Rotating before bounding: the Majorana–Hubbard model on a tree of eight sites

The γᵢ are Hermitian, with γᵢγⱼ + γⱼγᵢ = 2δᵢⱼ, and act on 16 states, of both fermion parities. A string is a Hermitian product such as iγ₁γ₂, and squares to 1. Enclose the lowest eigenvalue E₀ of
  (a) H = −2iγ₁γ₂ + iγ₂γ₃ + iγ₃γ₄ − 2iγ₄γ₅ − 2iγ₄γ₆ − 2iγ₆γ₇ − 2iγ₆γ₈ − γ₁γ₂γ₃γ₄
  (b) H = iγ₁γ₂ − 2iγ₂γ₃ + iγ₃γ₄ − iγ₄γ₅ − 2iγ₄γ₆ − iγ₆γ₇ − 2iγ₆γ₈ + 3γ₂γ₃γ₄γ₆ − 2γ₃γ₄γ₆γ₈

Bounds, including intermediate ones, are rounded outwards (lower ones down, upper ones up). Percentages come from the rounded numbers as printed.

(a) A sum Σ aP of mutually anticommuting strings squares to Σ a², so it is at least −√(Σ a²). Splitting the terms into such groups,
  −2iγ₁γ₂ + iγ₂γ₃ ≥ −√(4 + 1) = −√5
  −γ₁γ₂γ₃γ₄ − 2iγ₄γ₅ ≥ −√(1 + 4) = −√5
  −2iγ₄γ₆ − 2iγ₆γ₇ − 2iγ₆γ₈ ≥ −√(4 + 4 + 4) = −2√3
  iγ₃γ₄ ≥ −1
and E₀ ≥ −1 − 2√3 − 2√5 ≥ −8.9363.

A unitary U = exp(iθG/2) keeps the spectrum but changes this bound, so G and θ can be chosen to improve it. A string P that anticommutes with G becomes U†PU = cP + i·sPG, where c = cos θ and s = sin θ. G = γ₁γ₂γ₃γ₅ with c = 0.96, s = 0.28 sends
  iγ₃γ₄ → (24i/25)γ₃γ₄ + 0.28γ₁γ₂γ₄γ₅, −2iγ₄γ₅ → −(48i/25)γ₄γ₅ + 0.56γ₁γ₂γ₃γ₄, −γ₁γ₂γ₃γ₄ → −0.96γ₁γ₂γ₃γ₄ − (7i/25)γ₄γ₅
and gives H′ = −2iγ₁γ₂ + iγ₂γ₃ + (24i/25)γ₃γ₄ + 0.28γ₁γ₂γ₄γ₅ − (11i/5)γ₄γ₅ − 0.4γ₁γ₂γ₃γ₄ − 2iγ₄γ₆ − 2iγ₆γ₇ − 2iγ₆γ₈.

Grouping again,
  −2iγ₁γ₂ + iγ₂γ₃ ≥ −2.237
  (24i/25)γ₃γ₄ − (11i/5)γ₄γ₅ ≥ −2.401
  −0.4γ₁γ₂γ₃γ₄ + 0.28γ₁γ₂γ₄γ₅ ≥ −0.489
  −2iγ₄γ₆ − 2iγ₆γ₇ − 2iγ₆γ₈ ≥ −3.465
so E₀ ≥ −8.592.

For an upper bound, use the original H and start from the uniform mixture with iγ₁γ₂ = iγ₄γ₅ = iγ₆γ₇ = 1. Apply U in turn for
  G = iγ₃γ₅, c₁ = 21/29, s₁ = −20/29
  G = iγ₇γ₈, c₂ = 21/29, s₂ = 20/29
  G = iγ₄γ₇, c₃ = 24/25, s₃ = 7/25
  G = iγ₁γ₃, c₄ = 12/13, s₄ = 5/13
Only products of the fixed strings have nonzero means in the starting state, so ⟨iγ₁γ₂⟩ = c₄ = 12/13, ⟨iγ₂γ₃⟩ = −s₄ = −5/13, ⟨iγ₃γ₄⟩ = s₁c₃c₄ = −1152/1885, ⟨iγ₄γ₅⟩ = c₁c₃ = 504/725, ⟨iγ₄γ₆⟩ = c₂s₃ = 147/725, ⟨iγ₆γ₇⟩ = c₂c₃ = 504/725, ⟨iγ₆γ₈⟩ = s₂ = 20/29, ⟨γ₁γ₂γ₃γ₄⟩ = −s₁c₃ = 96/145. This gives ⟨H⟩ = −2·(12/13) − 5/13 − 1152/1885 − 2·(504/725) − 2·(147/725) − 2·(504/725) − 2·(20/29) − 96/145 ≤ −8.0694.

Hence −8.592 ≤ E₀ ≤ −8.0694, a gap of 6.5% of the trial energy's depth below the spectrum's mean (at 0). Numerically (uncertified) E₀ ≈ −8.1893, so the lower bound has 77% of the slack.

(b) Grouping the terms,
  −2iγ₂γ₃ + iγ₃γ₄ ≥ −√(4 + 1) = −√5
  −iγ₄γ₅ + 3γ₂γ₃γ₄γ₆ − 2γ₃γ₄γ₆γ₈ ≥ −√(1 + 9 + 4) = −√14
  −2iγ₄γ₆ − iγ₆γ₇ − 2iγ₆γ₈ ≥ −√(4 + 1 + 4) = −3
  iγ₁γ₂ ≥ −1
and E₀ ≥ −4 − √5 − √14 ≥ −9.9778.

G = γ₁γ₃γ₄γ₆ with c = 0.96, s = 0.28 sends
  iγ₁γ₂ → (24i/25)γ₁γ₂ + 0.28γ₂γ₃γ₄γ₆, −2iγ₂γ₃ → −(48i/25)γ₂γ₃ + 0.56γ₁γ₂γ₄γ₆, −iγ₄γ₅ → −(24i/25)γ₄γ₅ − 0.28γ₁γ₃γ₅γ₆, −iγ₆γ₇ → −(24i/25)γ₆γ₇ − 0.28γ₁γ₃γ₄γ₇, −2iγ₆γ₈ → −(48i/25)γ₆γ₈ − 0.56γ₁γ₃γ₄γ₈, 3γ₂γ₃γ₄γ₆ → 2.88γ₂γ₃γ₄γ₆ − (21i/25)γ₁γ₂, −2γ₃γ₄γ₆γ₈ → −1.92γ₃γ₄γ₆γ₈ − (14i/25)γ₁γ₈
and gives H′ = (3i/25)γ₁γ₂ + 3.16γ₂γ₃γ₄γ₆ − (48i/25)γ₂γ₃ + 0.56γ₁γ₂γ₄γ₆ + iγ₃γ₄ − (24i/25)γ₄γ₅ − 0.28γ₁γ₃γ₅γ₆ − 2iγ₄γ₆ − (24i/25)γ₆γ₇ − 0.28γ₁γ₃γ₄γ₇ − (48i/25)γ₆γ₈ − 0.56γ₁γ₃γ₄γ₈ − 1.92γ₃γ₄γ₆γ₈ − (14i/25)γ₁γ₈.

Grouping again,
  (3i/25)γ₁γ₂ − 0.28γ₁γ₃γ₄γ₇ − (14i/25)γ₁γ₈ ≥ −0.638
  −(48i/25)γ₂γ₃ − 0.56γ₁γ₃γ₄γ₈ − 1.92γ₃γ₄γ₆γ₈ ≥ −2.773
  iγ₃γ₄ − (24i/25)γ₄γ₅ − 2iγ₄γ₆ − 0.28γ₁γ₃γ₅γ₆ ≥ −2.45
  0.56γ₁γ₂γ₄γ₆ + 3.16γ₂γ₃γ₄γ₆ − (24i/25)γ₆γ₇ − (48i/25)γ₆γ₈ ≥ −3.861
so E₀ ≥ −9.722.

For an upper bound, use the original H and start from the uniform mixture with iγ₂γ₃ = iγ₄γ₅ = iγ₆γ₈ = 1. Apply U in turn for
  G = iγ₅γ₆, c₁ = 3/5, s₁ = 4/5
  G = iγ₃γ₅, c₂ = 15/17, s₂ = −8/17
Then ⟨iγ₁γ₂⟩ = ⟨iγ₆γ₇⟩ = 0, ⟨iγ₂γ₃⟩ = c₂ = 15/17, ⟨iγ₃γ₄⟩ = c₁s₂ = −24/85, ⟨iγ₄γ₅⟩ = c₁c₂ = 9/17, ⟨iγ₄γ₆⟩ = s₁ = 4/5, ⟨iγ₆γ₈⟩ = c₁ = 3/5, ⟨γ₂γ₃γ₄γ₆⟩ = −s₁c₂ = −12/17, ⟨γ₃γ₄γ₆γ₈⟩ = −s₂ = 8/17. This gives ⟨H⟩ = −2·(15/17) − 24/85 − 9/17 − 2·(4/5) − 2·(3/5) + 3·(−12/17) − 2·(8/17) = −717/85 ≤ −8.4352.

Hence −9.722 ≤ E₀ ≤ −8.4352, a gap of 15% of the trial energy's depth below the spectrum's mean (at 0). Numerically E₀ ≈ −9.0689, so the lower bound has 51% of the slack.